Covering a molecule with small reduced density matrices: 4 electrons in 8 orbitals of oxirene with its C1–O bond stretched to 1.70 Å

Oxirene (C₂H₂O, SMILES C1=CO1, with its heavy atoms numbered from the left), with its C1–O bond stretched from 1.46 to 1.70 Å. Bond lengths in Å: C1–C2 1.28. We keep 4 electrons in 8 localized RHF/6-31G orbitals, and freeze the other 18. Filled in the mean field: 1 = p(C1) + p(O), 2 = π(C1–C2). Empty: 3 = π*(C1–C2), 4 = σ*(C1–O), 5 = outer p(C1), 6 = outer p(O), 7 = outer p(C2), 8 = outer σ(C1–C2). Outer orbitals lie beyond the valence shells.

H = Σ h_pq E_pq + ½ Σ (pq|rs)(E_pq E_rs − δ_qr E_ps), where E_pq = a_p†a_q + b_p†b_q, and a and b annihilate up and down electrons. Our bounds are for this finite model, defined by these rounded integrals, with h_pq = h_qp, (pq|rs) = (qp|rs) = (rs|pq) and all others zero. Repulsion integrals under 15 were replaced by their mean field. All energies are in millihartree.
h11 = −1777, h22 = −1578, h33 = −1298, h44 = −1410, h55 = −592, h66 = −301, h77 = −494, h88 = −567, h14 = −8, h16 = 175, h23 = −24, h25 = 163, h27 = 62, h35 = 11, h37 = −13, h46 = −22, h48 = −28, h57 = −25, h68 = −35
(11|11) = 608, (11|22) = 331, (11|33) = 354, (11|44) = 472, (11|55) = 288, (11|66) = 552, (11|77) = 288, (11|88) = 312, (22|22) = 477, (22|33) = 468, (22|44) = 432, (22|55) = 412, (22|66) = 287, (22|77) = 350, (22|88) = 395, (33|33) = 502, (33|44) = 418, (33|55) = 382, (33|66) = 311, (33|77) = 392, (33|88) = 379, (44|44) = 573, (44|55) = 411, (44|66) = 412, (44|77) = 286, (44|88) = 358, (55|55) = 422, (55|66) = 253, (55|77) = 272, (55|88) = 348, (66|66) = 546, (66|77) = 266, (66|88) = 281, (77|77) = 384, (77|88) = 325, (88|88) = 392
(14|14) = 115, (16|16) = 101, (23|23) = 138, (24|24) = 16, (25|25) = 64, (27|27) = 31, (28|28) = 45, (35|35) = 53, (37|37) = 65, (46|46) = 56, (57|57) = 23, (58|58) = 52, (78|78) = 30
(11|14) = −114, (11|16) = −116, (11|25) = −40, (11|27) = −17, (11|35) = −16, (11|37) = 33, (11|46) = 88, (22|14) = 61, (22|16) = −29, (22|23) = 24, (22|25) = −82, (22|27) = −28, (22|35) = −48, (22|37) = 71, (22|46) = −17, (33|14) = 40, (33|16) = −36, (33|23) = −32, (33|25) = −87, (33|27) = −47, (33|35) = −28, (33|37) = 97, (33|57) = 27, (44|14) = 32, (44|16) = −82, (44|23) = 78, (44|25) = −93, (44|27) = −15, (44|35) = −74, (44|37) = 45, (44|46) = 16, (44|48) = −29, (55|14) = 70, (55|16) = −22, (55|23) = 86, (55|25) = −67, (55|35) = −64, (55|37) = 34, (55|46) = −22, (55|57) = −21, (55|68) = 15, (66|14) = −120, (66|16) = −95, (66|23) = −15, (66|25) = −28, (66|37) = 23, (66|46) = 85, (77|16) = −18, (77|23) = −84, (77|25) = −33, (77|27) = −28, (77|37) = 62, (77|57) = 43, (88|14) = 29, (88|16) = −20, (88|25) = −28, (88|35) = −20, (88|37) = 37, (88|57) = 20
(14|16) = 51, (14|23) = 46, (14|25) = −28, (14|35) = −29, (14|46) = −63, (16|46) = −56, (23|25) = −24, (23|27) = 27, (23|35) = −62, (23|37) = −39, (23|46) = −18, (23|57) = −47, (25|35) = 44, (25|37) = −32, (27|35) = −17, (27|37) = −39, (28|58) = 41, (28|78) = 26, (35|46) = 15, (35|57) = 15, (37|57) = 19, (58|78) = 24

We want to raise a lower bound on the energy E of the lowest singlet by treating small clusters of orbitals exactly. Which clusters should they be, and how much does it matter that they agree where they overlap? The variational 2-RDM (two-electron reduced density matrix) lower bound, or bootstrap, is a semidefinite program. Its unknowns are the one- and two-body moments (expectation values), and it minimizes ⟨H⟩ under conditions that the true state meets. The moments that it finds, the minimizer, need not be those of any state. They can be taken real, and averaged over spin rotations and the changes of orbitals' signs that leave H unchanged. We start with the sum rules ⟨N⟩ = 4, ⟨E_pq N⟩ = 4⟨E_pq⟩ and ⟨S²⟩ = 0, and with ⟨O†O⟩ ≥ 0 for every O that removes two electrons (the P condition), adds two (Q) or moves one (G). At each step we try several further conditions, and keep the cheapest that gains at least nine tenths as much as the best.

For orbital 1, say, α1 = a1†a1, β1 = b1†b1, α1′ = 1 − α1, n1 = E11, m1 = 2 − n1, S1 is its spin, and s1 and d1 project on single and double occupation. A configuration lists the number of electrons in each orbital. The upper bound comes from a truncated configuration-interaction (CI) trial state, here multireference CISD (up to two electrons moved from 22000000, 20200000 or 02020000), at −4359.014. Its main configurations, with their weights rounded down, are 22000000 93.5%, 20200000 3.3%, 02020000 1.2%, 11110000 0.55%, 12010000 0.30%, 21100000 0.19%. We build several such states with the help of full CI, which is affordable here, and pick one with a small error. Full CI also guides the search, by showing how much is left to gain. Numbers are computed in floating point unless they are called proved. Proved bounds are rounded outwards. Unproved energies and gains can be off by 1 in their last digit, as we round them so that they add up. Working uses the printed numbers, an expectation value given without working uses the unrounded moments, and a 0 may be a small number rounded.

Step 1. P, Q and G give −4360.831, which leaves a gap of 1.817. We show a few of the moments, rounded, in units of 10⁻⁴. We mostly pick ones that differ a lot from the trial state's, or that a test below depends on.
moment | meaning | trial state | minimizer
d4 | σ*(C1–O) doubly occupied | 140 | 164
m1m2 | holes in orbital 1 times holes in π(C1–C2) | 110 | 388
m1n3 | holes in orbital 1 times electrons in π*(C1–C2) | 98 | 322
m2n4 | holes in π(C1–C2) times electrons in σ*(C1–O) | 122 | 380
S2·S4 | spin correlation of π(C1–C2) and σ*(C1–O) | 1 | 26
E41² | a pair from orbital 1 to σ*(C1–O) | −2271 | −2392
E41E32 | electrons from orbital 1 to σ*(C1–O) and from π(C1–C2) to π*(C1–C2) | −1434 | −1548
Against the trial state, the minimizer changes the terms of H that move no electrons by +2.70. Among the others, it saves most on moving a pair from orbital 1 to σ*(C1–O) (−1.40), then two electrons from orbital 1 and π(C1–C2) to π*(C1–C2) and σ*(C1–O) (−1.05), then a pair from π(C1–C2) to π*(C1–C2) (−1.01).
With K = n3 + n4 + n5 + n6 + n7 + n8 electrons excited, ⟨K(K − 1)⟩/⟨K⟩ would be 1 for double excitations alone. It is 1.02 in the trial state and 1.43 in the minimizer, whose excitations come in larger bunches.

Erdahl's T1 condition is ⟨O†O + OO†⟩ ≥ 0 for any sum O of products of three annihilators. The three-body terms cancel. T2 is like T1, but for products of a creator followed by two annihilators. The negative eigenvalues of the whole T1 matrix, over spin orbitals, add up to −423 in those units, with most weight on products of the orbitals 234 (15%), 224 (15%), 124 (11%) and 123 (11%). Those of T2 add up to −3144, led by 3†24 (6%), 2†13 (6%), 1†23 (5%) and 3†14 (5%).

To find the numbered tests, we scan thousands of simple inequalities at the minimizer, and pick a few that it breaks, favouring short ones with a large estimated gain.

(1) X = β1′ + α4 − β4 − β6 takes integer values, so X(X − 1) ≥ 0.
⟨½X(X − 1)⟩ = ⟨β4 + β6 + β1′α4 − β1′β4 − β1′β6 − α4β4 − α4β6 + β4β6⟩ = 214 + 19 + 163 − 212 − 19 − 164 − 7 + 1 = −5, which is impossible. The trial state gives 0.3.

(2) W = 5 S1·S4 − 3 S2·S4 vanishes unless σ*(C1–O) has an unpaired electron. If only orbital 1 has one too, W ≥ −15/4, and if only 2 has, W ≥ −¾. If both have, W is ½ in the quartet and −4 or 3 in the doublets. So W ≥ −4 s4.
⟨4 s4 + 5 S1·S4 − 3 S2·S4⟩ = 4(100) + 5(−73) − 3(26) = −43, which is impossible. The trial state gives 90.

We can ask that a few orbitals have a positive reduced density matrix, with only the electron numbers and spins that the other orbitals can complete. Its higher moments are new unknowns, shared with any other condition on those orbitals.
A condition's cost is its number of Lagrange multipliers: one for an equation or inequality, and r(r + 1)/2 for each spin block with r rows, which makes 6304 for P, Q and G. Its least eigenvalue is that of its matrix at the current minimizer, in the moments' units, with a row for each distinct product of operators. Its gain is the rise in the bound when we add it and solve again. A density matrix has a row for each allowed state. Higher moments are chosen to make the least eigenvalue as large as possible, even where kept conditions share them.
We rank the small sets of orbitals by an estimate of their gain, and try the leading ones and a few others. Once we have kept two sets of four orbitals, we rank only sets of three, and try a set of four only if a test points to it or it was a runner-up in the last step.
condition | cost | least eigenvalue | gain
density matrix of {1,2,3} | 91 | −5.9 | 0.211
density matrix of {1,2,4} | 91 | −5.0 | 0.491
density matrix of {1,3,4} | 91 | −3.7 | 0.483
density matrix of {1,4,6} | 91 | −0.65 | 0.179
density matrix of {4,7,8} | 91 | −0.05 | 0.003
density matrix of {1,2,3,4} | 507 | −5.4 | 1.072
density matrix of {1,4,6,8} | 507 | −0.37 | 0.309
We keep the density matrix of {1,2,3,4}, and the gap falls to 0.745.

T2′ extends T2 by letting each of its two squares add its own single annihilators, on any of the same orbitals, to O. Braces limit O to some orbitals. Doublet or quartet limits O to that spin. An independent density matrix keeps its higher moments to itself, which matters only if it has two or more orbitals in common with another.
How much of that density matrix was needed? Each of these follows from it, and is tried in its place.
condition | cost | least eigenvalue | gain | part of its gain
T1 on {1,2,3,4} | 220 | −49 | 0.312 | 29%
quartet T2 on {1,2,3,4} | 300 | −52 | 0.616 | 57%
density matrices of {1,2,3}, {1,2,4}, {1,3,4} and {2,3,4} | 364 | −8.0 | 0.704 | 66%
independent density matrices of {1,2,3}, {1,2,4}, {1,3,4} and {2,3,4} | 364 | – | 0.540 | 50%
T2′ on {1,2,3,4} | 2928 | −88 | 0.804 | 75%
T1 on {1,2,3,4} plus T2′ on {1,2,3,4} | 3148 | – | 0.804 | 75%

Step 2. The unit is now 10⁻⁵.
moment | meaning | trial state | minimizer
d5 | outer p(C1) doubly occupied | 66 | 87
m1m2 | holes in orbital 1 times holes in π(C1–C2) | 1096 | 1517
m2n3 | holes in π(C1–C2) times electrons in π*(C1–C2) | 14644 | 14766
S1·S2 | spin correlation of orbital 1 and π(C1–C2) | −14 | −59
E41² | a pair from orbital 1 to σ*(C1–O) | −22706 | −23153

(3) X = α2′ + β5 − α3 − α5 takes integer values, so X(X − 1) ≥ 0.
⟨½X(X − 1)⟩ = ⟨α3 + α5 − α2′α3 − α2′α5 + α2′β5 + α3α5 − α3β5 − α5β5⟩ = 3903 + 148 − 3902 − 148 + 82 + 4 − 9 − 87 = −9, which is impossible. The trial state gives 0.3.

condition | cost | least eigenvalue | gain if independent | gain
density matrix of {1,4,6} | 91 | −1.1 | 0.044 | 0.069
density matrix of {2,3,5} | 91 | −1.4 | 0.024 | 0.024
density matrix of {2,5,7} | 91 | −0.65 | – | 0.006
density matrix of {4,6,7} | 91 | −0.07 | – | 0.000
density matrix of {2,3,5,6} | 507 | −0.92 | 0.027 | 0.028
density matrix of {2,3,5,7} | 507 | −0.77 | 0.039 | 0.039
We keep the density matrix of {1,4,6}, and the gap falls to 0.676.

Step 3.
moment | meaning | trial state | minimizer
d5 | outer p(C1) doubly occupied | 66 | 88
m1m2 | holes in orbital 1 times holes in π(C1–C2) | 1096 | 1488
m1n5 | holes in orbital 1 times electrons in outer p(C1) | 101 | 297
S2·S5 | spin correlation of π(C1–C2) and outer p(C1) | −88 | −99
E41² | a pair from orbital 1 to σ*(C1–O) | −22706 | −23078

The negative eigenvalues of T1 add up to −471, led by 223 (17%), 114 (14%), 225 (13%) and 115 (13%). Those of T2 add up to −5524, led by 5†15 (4%), 4†15 (4%), 5†45 (3%) and 5†23 (3%).

(4) The spin of π(C1–C2) can couple to outer p(C1) only while that holds one electron, and S2·S5 is −¾ in a singlet and ¼ in a triplet. So S2·S5 ≥ −¾ s5.
⟨¾ s5 + S2·S5⟩ = ¾(121) + (−99) = −8.25, which is impossible. The trial state gives 18.9.

condition | cost | least eigenvalue | gain if independent | gain
density matrix of {2,5} | 15 | −1.4 | – | 0.002
density matrix of {1,6,8} | 91 | −0.25 | 0.001 | 0.001
density matrix of {2,3,5} | 91 | −1.7 | 0.030 | 0.031
density matrix of {2,5,7} | 91 | −0.72 | – | 0.008
density matrix of {2,5,8} | 91 | −0.62 | – | 0.004
density matrix of {2,3,5,7} | 507 | −0.91 | 0.046 | 0.046
density matrix of {2,3,5,8} | 507 | −0.83 | 0.036 | 0.037
We keep the density matrix of {2,3,5,7}, and the gap falls to 0.630.

In one more step we solve with 5 conditions, but the one that we would keep narrows the gap by only 2%. We stop without it.

These three additions cost 1105. Leaving out each addition in turn would lose 0.995, 0.076 and 0.046. For comparison, P, Q and G would leave 0.943 with all of T1 at a cost of 15792, or 0.104 with all of T2′ at a cost of 164856.

For the conditions that we kept, the Lagrange multipliers write H as a constant plus terms with nonnegative expectation values (a sum-of-squares certificate, too long to print). Rounding them and the trial state, checking in exact arithmetic and rounding the result outwards proves −4359.644 ≤ E ≤ −4359.013.
Evaluating the certificate in the trial state shows where the remaining gap is, rounded so as to add up: 0.141 in P, 0.300 in G, 0.097 in the density matrix of {1,2,3,4}, 0.036 in the density matrix of {1,4,6} and 0.056 in the density matrix of {2,3,5,7}. The other condition has under 0.001. Full CI gives −4359.095, so 0.081 of the gap is the trial state's own error.